Relaxation of a shock in a biased exclusion process with up to 4 particles a site

A particle hops from a site with a to a neighbour with b at rate u(a)v(b) times 4/5 to the right and 1/5 to the left, where u(1…4) = 1, 1, 2, 3 and v(0…3) = 3, 2, 1, 1. Detailed balance makes minus the generator similar to a symmetric H = Σhᵢ on the infinite chain. Bound Δ, the infimum of its positive spectrum over finite changes to the empty chain, the full chain and the kink that is empty on the left and full on the right.

All bounds are rounded outwards (lower ones down, upper ones up). The percentage width comes from the printed bounds.

By occupations, minus the generator has these nonzero blocks on one bond:
01 10 (and 1 more with this spectrum): [[3,−3], [−12,12]]/5, eigenvalues 0, 3
02 11 20 (and 1 more with this spectrum): [[3,−3,0], [−8,10,−2], [0,−12,12]]/5, characteristic polynomial x(25x² − 125x + 138), eigenvalues 0, (25 − √73)/10, (25 + √73)/10
03 12 21 30 (and 1 more with this spectrum): [[6,−6,0,0], [−4,6,−2,0], [0,−8,9,−1], [0,0,−24,24]]/5, characteristic polynomial x(25x³ − 225x² + 584x − 444), eigenvalues 0, 1.39, 2.51, 5.11
04 13 22 31 40: [[9,−9,0,0,0], [−4,8,−4,0,0], [0,−4,5,−1,0], [0,0,−16,17,−1], [0,0,0,−36,36]]/5, characteristic polynomial x(5x − 17)(25x³ − 290x² + 845x − 612), eigenvalues 0, 1.10, 2.94, 17/5, 7.56
The largest eigenvalue of any block is at most 38/5. The slowest blocks on two bonds are
001 010 100 (and 1 more with this spectrum): [[3,−3,0], [−12,15,−3], [0,−12,12]]/5, eigenvalues 0, 9/5, 21/5
002 011 020 101 110 200 (and 1 more with this spectrum): [[3,−3,0,0,0,0], [−8,13,−2,−3,0,0], [0,−12,15,0,−3,0], [0,−12,0,15,−3,0], [0,0,−8,−12,22,−2], [0,0,0,0,−12,12]]/5, characteristic polynomial x(5x − 6)(x − 3)(5x − 19)(5x² − 40x + 63), eigenvalues 0, 6/5, (20 − √85)/5, 3, 19/5, …
3 particles (and 1 more with this spectrum): eigenvalues 0, 1.11, 1.83, 2.39, 3.15, …
4 particles (and 1 more with this spectrum): eigenvalues 0, 0.929, 1.58, 2.37, 2.61, …
5 particles (and 1 more with this spectrum): eigenvalues 0, 0.824, 1.70, 2.22, 2.42, …
6 particles: eigenvalues 0, 0.748, 1.66, 2.04, 2.50, …

Upper bounds. A lone particle or hole has the band w(1 − (4/5)cos k), with w = 3, so Δ ≤ 3/5. A kink's sector has exactly one zero mode, so by min–max the second level of any truncation is at least Δ. The configurations …00244…, …001144…, …003344…, …0010144…, …002044…, …0012344…, …004244…, …0034344… give [[6,−3,−3,0,0,0,0,0], [−8,19,0,−3,−2,−6,0,0], [−8,0,19,0,0,−6,−2,−3], [0,−12,0,24,0,0,0,0], [0,−12,0,0,24,0,0,0], [0,−4,−4,0,0,18,0,0], [0,0,−12,0,0,0,24,0], [0,0,−12,0,0,0,0,24]]/5, whose lowest level is about 0.365 and whose second is at most 2.50. A droplet, a few particles in the empty chain or holes in the full one, has no zero mode, so its first level counts. It is taken up to translation, at k = 0. Keeping more and more configurations, and leaving out sectors that repeat a last bound:
sector of | configurations kept | Δ ≤ | seconds, including any abandoned larger truncations
…0044… | 5, 23, 226 | 2.08, 1.31, 0.722 | 0.6
…00144… | 7, 29, 272 | 2.15, 1.37, 0.676 | 0.5
…00244… | 8, 32, 290 | 2.50, 1.21, 0.620 | 0.7
…00200… | 3, 5, 9, 15, 31 | 1.39, 1.16, 1.09, 1.09, 1.09 | 0.04
…00300… | 6, 15, 45, 120, 496 | 2.08, 1.62, 1.49, 1.48, 1.48 | 1
…00400… | 7, 22, 95, 372 | 3.40, 2.23, 1.85, 1.80 | 1
…004100… | 12, 45, 238 | 3.63, 2.50, 2.11 | 1
…440344… | 12, 45, 238 | 3.66, 2.50, 2.11 | 0.9

Lower bounds. Let εₘ be the least nonzero level of m consecutive terms with open ends. Terms more than 1 apart commute, so their products are ≥ 0, and ‖h‖ ≤ 38/5. Squaring the block and adding its translates, as Knabe did, then gives Δ ≥ (mεₘ − 38/5)/(m − 1), which no length below makes positive. More flexibly, a semidefinite program makes Σᵢⱼhᵢhⱼ/(m − |i − j|) − γΣhᵢ/m + Y⊗1 − 1⊗Y ≥ 0 on the block, where Y acts on the excited states of m − 1 terms, within each class of strings that they connect. Over all translates Y cancels and only distant products are missing, so H² ≥ γH and Δ ≥ γ.
m | largest matrix | εₘ ≥ | particles in it | unknowns in Y | γ | seconds
2 | 19 | 0.7477 | 6 | 30 | 0.390 | 0.05
3 | 85 | 0.6380 | 6 | 813 | 0.441 | 0.7
4 | 381 | 0.5484 | 10 | – | not run | 0.5

What mattered at m = 3. Each version of that inequality is limited by a worst block state (uncertified), whose products at distance 0, 1, … add up to about the best γ, in units of its energy. With Y = 0 it has 24, 52, 24% of its energy on successive terms (averaged over degenerate states), whereas Y forces equal shares.
version | % of its energy in the leading parts of h, by particles n on the bond | products by distance | γ
Y = 0 | n = 4: 21, n = 3: 19, n = 5: 19, n = 2: 16, the rest: 25 | 1.579, −1.392, 0.004 | 0.190
no products beyond distance 1 | n = 4: 17, n = 3: 16, n = 5: 16, n = 2: 14, the rest: 37 | 1.811, −1.381 | 0.429
full | n = 4: 17, n = 3: 15, n = 5: 15, n = 2: 14, the rest: 39 | 1.839, −1.402, 0.004 | 0.441

So 0.441 ≤ Δ ≤ 3/5, a width of 27% of the upper bound.